The best shape of cluster for the extended Hubbard model on the triangular lattice at n = 1

Spin-½ electrons move on an infinite two-dimensional lattice. The bond vectors, in the lattice basis, are (1,0), (0,1), (1,1). Each site has six bonds.

  H = Σ_bonds [−t T_ij + V q_i q_j] + Σ_sites (U/2) q_i²,

with T_ij = Σ_σ (c†_iσ c_jσ + h.c.) and q_i = n_i − 1. Here t = 1, V = 0.5 and U = 4. There is n = 1 electron per site, and e is the ground-state energy per site.

Which of these clusters of six sites gives the highest lower bound on e? Sites are named by position, so 10 is the site at (1,0).
  (a) 01 02 10 11 13 22
  (b) 00 01 02 10 11 20
  (c) 00 01 02 10 11 22
  (d) 00 01 02 10 11 21
  (e) 01 02 10 11 12 21
  (f) 00 01 02 11 12 21
  (g) 00 01 02 10 11 12
  (h) 00 01 10 11 12 21
  (i) 00 01 02 11 12 22

Bounds are rounded outwards (lower ones down, upper ones up). Gaps come from the printed numbers.

Averaging a ground state over the lattice's symmetries keeps its energy and gives equivalent terms equal means. So if a cluster operator h has the same total coefficient, for each type of term, as one cell of H − μ Σ q_i, then e = ⟨h⟩, which is at least the lowest level λ of h over all sectors of particle number and Sᶻ. Each bound has its own best μ, and a cluster's means refer to a mixture of the lowest states of h with the right density. A cell has three bonds, so with the sites numbered as listed, equal weights are:
cluster | bonds | shape | weight of a bond | of a site
(a) | 12 14 25 34 46 | tree | 3/5 | 1/6
(b) | 12 14 15 23 25 45 46 | two triangles, two dangling sites | 3/7 | 1/6
(c) | 12 14 15 23 25 45 56 | two triangles, two dangling sites | 3/7 | 1/6
(d) | 12 14 15 23 25 45 46 56 | three triangles, one dangling site | 3/8 | 1/6
(e) | 12 14 15 25 34 36 45 46 | three triangles | 3/8 | 1/6
(f) | 12 14 23 24 25 35 45 46 | three triangles, one dangling site | 3/8 | 1/6
(g) | 12 14 15 23 25 26 36 45 56 | four triangles | 1/3 | 1/6
(h) | 12 13 14 24 25 34 36 45 46 | four triangles | 1/3 | 1/6
(i) | 12 14 23 24 25 35 45 46 56 | four triangles | 1/3 | 1/6

Upper bounds come from trial states. Uncorrelated sites, filled at random so as to minimize just the on-site terms, have energy 0. A Hartree–Fock state with no appreciable local spins and about equal densities on all sites gives e ≤ −1.0577. Separate strips holding 5/6 of the bonds, in matrix-product states of bond dimension 50, give e ≤ −0.8961. A gap is the distance from a lower bound to −1.0577, relative to the energy 1.0577 gained over the uncorrelated sites.

Each bound is at its best μ. N lists the particle numbers in one optimal mixture, with uncertified probabilities.
cluster | equal weights | optimized weights | gap | N | seconds
(a) | −3.2049 | −2.8146 | 166% | 4 (0.120), 5 (0.026), 6 (0.708), 7 (0.026), 8 (0.120) | 0.7
(b) | −2.6188 | −2.0032 | 89% | 5 (0.29), 6 (0.42), 7 (0.29) | 0.5
(c) | −2.5866 | −2.0060 | 90% | 6 | 1
(d) | −2.2710 | −1.9500 | 84% | 5 (0.105), 6 (0.790), 7 (0.105) | 1
(e) | −2.1464 | −1.9210 | 82% | 5 (0.297), 6 (0.406), 7 (0.297) | 0.7
(f) | −2.3099 | −1.9396 | 83% | 5 (0.03), 6 (0.94), 7 (0.03) | 2
(g) | −1.9508 | −1.8158 | 72% | 5 (0.023), 6 (0.954), 7 (0.023) | 0.8
(h) | −2.1489 | −1.9199 | 82% | 6 | 0.9
(i) | −2.2499 | −1.9316 | 83% | 6 | 0.4

Cluster (g) is best either way. Reweighting helps (b) most, by 0.6156.

The weights of (a), at μ = 0, round to
  h = −0.02 T_12 − T_14 − 1.98(T_34 + T_46)/2 + 0.1 q_1² + 0.11(q_3² + q_6²)/2 + 1.79 q_4² − 0.01 q_1 q_2 + 0.51 q_1 q_4 + (q_3 q_4 + q_4 q_6)/2.
With 0, 1, 2, … electrons the lowest levels are about 3.50, −0.63, −2.805, −2.810, −2.815, −2.818, −2.818, −2.818, −2.815, −2.810, −2.805, −0.63, 3.50. The proved minimum gives e ≥ −2.8176. A separate certificate, not shown, has less rounded coefficients, and its own minimum over all particle numbers gives −2.8146.

The weights of (h), at μ = 0.82, round to
  h = −0.66(T_12 + T_13)/2 − 0.6 T_14 − 0.81(T_24 + T_34)/2 − 0.4(T_25 + T_36)/2 − 0.53(T_45 + T_46)/2 + 0.32 q_1² + 0.48(q_2² + q_3²)/2 + 0.99 q_4² + 0.21(q_5² + q_6²)/2 − 0.1(q_1 q_2 + q_1 q_3)/2 + 0.29 q_1 q_4 + 0.66(q_2 q_4 + q_3 q_4)/2 − 0.1(q_2 q_5 + q_3 q_6)/2 + 0.75(q_4 q_5 + q_4 q_6)/2 − 0.1 q_1 − 0.31(q_2 + q_3)/2 − 0.46 q_4 + 0.05(q_5 + q_6)/2.
The levels are about 4.32, 0.83, −1.32, −1.59, −1.81, −1.906, −1.920, −1.80, −1.67, −1.37, −0.98, 0.14, 2.68. The proved minimum gives e ≥ −1.9199.

For (g), at μ = 1.25, h is the sum over rows of the coefficient times the average of the operators.
operators | equal share | mean at equal shares (uncertified) | optimized coefficient, rounded
T_ij, total −3:
  T_12, T_56 | 2/9 | 1.23 | −0.72
  T_14, T_36 | 2/9 | 0.88 | −0.45
  T_15, T_26 | 2/9 | 0.27 | −0.8
  T_23, T_45 | 2/9 | 1.37 | −0.49
  T_25 | 1/9 | 0.17 | −0.54
q_i², total 2:
  q_1², q_6² | 1/3 | 0.39 | 0.63
  q_2², q_5² | 1/3 | 0.40 | 1.36
  q_3², q_4² | 1/3 | 0.38 | 0.01
q_i q_j, total 1.5:
  q_1 q_2, q_5 q_6 | 2/9 | −0.17 | 0.46
  q_1 q_4, q_3 q_6 | 2/9 | −0.13 | −0.09
  q_1 q_5, q_2 q_6 | 2/9 | −0.04 | 0.44
  q_2 q_3, q_4 q_5 | 2/9 | −0.19 | 0.32
  q_2 q_5 | 1/9 | −0.01 | 0.37
q_i, total −1.25:
  q_1, q_6 | 1/3 | 0.18 | −0.38
  q_2, q_5 | 1/3 | −0.05 | −0.73
  q_3, q_4 | 1/3 | −0.13 | −0.14
The levels are about 4.75, 1.85, −0.45, −1.14, −1.70, −1.815, −1.816, −1.817, −1.809, −1.39, −0.81, 0.38, 2.25. The proved minimum gives e ≥ −1.8172. A separate certificate with less rounded coefficients gives −1.8158. Equal weights let ⟨T_23⟩ exceed ⟨T_25⟩ by 1.20, and the optimum brings both to about 0.81.

The gap 0.7581 of (g) splits among the terms of H by the difference of their uncertified means:
term | coefficient per site | mean in the bound | in the best trial state | part of the gap
T_ij | −3 | 0.814 | 0.659 | 0.465
q_i² | 2 | 0.377 | 0.500 | 0.246
q_i q_j | 1.5 | −0.085 | −0.054 | 0.047

Two shapes can share H, each adding its own λ. Pairing (g) with (a), (b), (c), (d), (e), (f), (h) or (i) gains nothing at this precision.

Result: −1.8158 ≤ e ≤ −1.0577, a gap of 72%. The lower bound comes from the separate certificate for cluster (g).

With U and V tripled, the optimized bounds become (a) −1.8704, (b) −1.1376, (c) −1.0750, (d) −0.9848, (e) −1.0433, (f) −0.9620, (g) −0.9022, (h) −0.8943 and (i) −0.9335, so now (h) is best.